Certified correlations of a spin-½ Heisenberg strip with five sites and one square per cell

Each cell n ∈ ℤ has spins aₙ, bₙ, cₙ, dₙ and fₙ of length ½ (ħ = 1), and

H = Σₙ [0.75 (aₙ·bₙ + aₙ·cₙ + bₙ·dₙ + cₙ·dₙ) + dₙ·fₙ + fₙ·aₙ₊₁].

Bound the mean of O = dₙ·aₙ₊₁, averaged over n, in every ground state, and then other correlations.

Bounds, including those on probabilities, are rounded outwards (lower ones down, upper ones up). Widths and probabilities come from the printed bounds.

The spectrum of O runs from −0.75 to 0.25. A matrix-product state of bond dimension χ = 48 has energy at most U = −1.9872 per cell. A ground state of H is a trial state for H + tΣₙO, so if that operator's energy is at least L(t), then t⟨O⟩ ≥ L(t) − U.

For t = 0.5, that operator is the sum of the translates of

K = 0.75 a₂·b₂ + 0.75 a₂·c₂ + 0.75 b₁·d₁ + 0.75 c₁·d₁ + d₁·f₁ + f₁·a₂ + 0.5 d₁·a₂.

The sectors of K begin at −1.846 for total spin ½, −1.961 for 3/2, −0.578 for 5/2 and 1.375 for 7/2. The lowest is a root of 1024λ⁴ + 1536λ³ − 1488λ² − 1048λ + 111. So ⟨O⟩ ≥ (−1.961 + 1.9872)/0.5 ≥ 0.052.

For t = −2, take

K = 0.75 a₂·b₂ + 0.75 a₂·c₂ + 0.75 b₁·d₁ + 0.75 c₁·d₁ + d₁·f₁ + f₁·a₂ − 2 d₁·a₂.

The sectors of K begin at −2.178 for total spin ½, −2.4301 for 3/2, −1.203 for 5/2 and 0.75 for 7/2. The lowest is a root of 512λ⁴ + 768λ³ − 1944λ² − 2034λ − 297. So ⟨O⟩ ≤ (−2.431 + 1.9872)/(−2) ≤ 0.222.

Averaged over translations, any state's density matrix on the consecutive sites f₁, a₂, b₂, c₂, d₂, f₂, a₃, b₃, c₃, d₃, f₃ (written f₁…f₃) has equal marginals on its first and last six spins. Minimizing the energy over all such matrices, at round values of t picked with hindsight from the optimization below, gives:

t | L(t) | ⟨O⟩
−1 | −2.188 | ≤ 0.201
−0.5 | −2.086 | ≤ 0.198
−0.2 | −2.0282 | ≤ 0.205
0.2 | −1.9619 | ≥ 0.126
0.5 | −1.924 | ≥ 0.126
1 | −1.906 | ≥ 0.081

With t optimized for each side, and shown rounded, the interval closes as follows. Each row rests on separate certificates, which are not printed. Widths are fractions of the operator's spectral range.

best cluster tried of each length, by L(0) | L(0) | best t (lower, upper) | ⟨O⟩ | width | time
b₁…c₂ | −2.027 | 0.71, −1.7 | 0.061 to 0.222 | 16% | 0.3 s
a₁…c₂ | −2.024 | 0.68, −1.625 | 0.067 to 0.221 | 15% | 0.1 s
b₁…f₂ | −2.010 | 0.47, −1.2 | 0.097 to 0.217 | 12% | 0.2 s
b₁…a₃ | −1.9960 | 0.37, −0.58 | 0.122 to 0.201 | 7.9% | 0.6 s
f₁…f₃ | −1.9933 | 0.32, −0.47 | 0.131 to 0.196 | 6.5% | 2 s

Without any U, f₁…f₃ allows −0.75 to 0.25; with U = −1.24999 (χ = 1), −0.452 to 0.25; with U = −1.852 (χ = 2), −0.054 to 0.25; with U = −1.98626 (χ = 4), 0.128 to 0.198.

The same method bounds other means. The last two columns, from the density matrix that gives L(0) and from the trial state, are uncertified.

operator | spectral range | proved on f₁…f₃ | width | at L(0) | trial state
aₙ·bₙ | 1 | −0.454 to −0.333 | 12% | −0.394 | −0.396
dₙ·fₙ | 1 | −0.466 to −0.341 | 13% | −0.405 | −0.400
bₙ·cₙ | 1 | 0.2416 to 0.25 | 0.84% | 0.2500 | 0.2500
cₙ·fₙ | 1 | 0.175 to 0.222 | 4.7% | 0.201 | 0.196
dₙ·aₙ₊₁ | 1 | 0.131 to 0.196 | 6.5% | 0.166 | 0.157
aₙ·dₙ | 1 | 0.172 to 0.218 | 4.6% | 0.197 | 0.194
cₙ·aₙ₊₁ | 1 | −0.215 to −0.100 | 12% | −0.157 | −0.141
aₙ·fₙ | 1 | −0.203 to −0.099 | 10% | −0.151 | −0.141
cₙ·bₙ₊₁ | 1 | 0.108 to 0.201 | 9.3% | 0.165 | 0.139

These averages over n have consequences. The spins aₙ and bₙ are entangled for at least some n, as −0.333 < −0.25, the limit for separable states, and form a singlet with mean probability 58.3 to 70.4%. The spins dₙ and fₙ are entangled for at least some n, as −0.341 < −0.25, and form a singlet with mean probability 59.1 to 71.6%.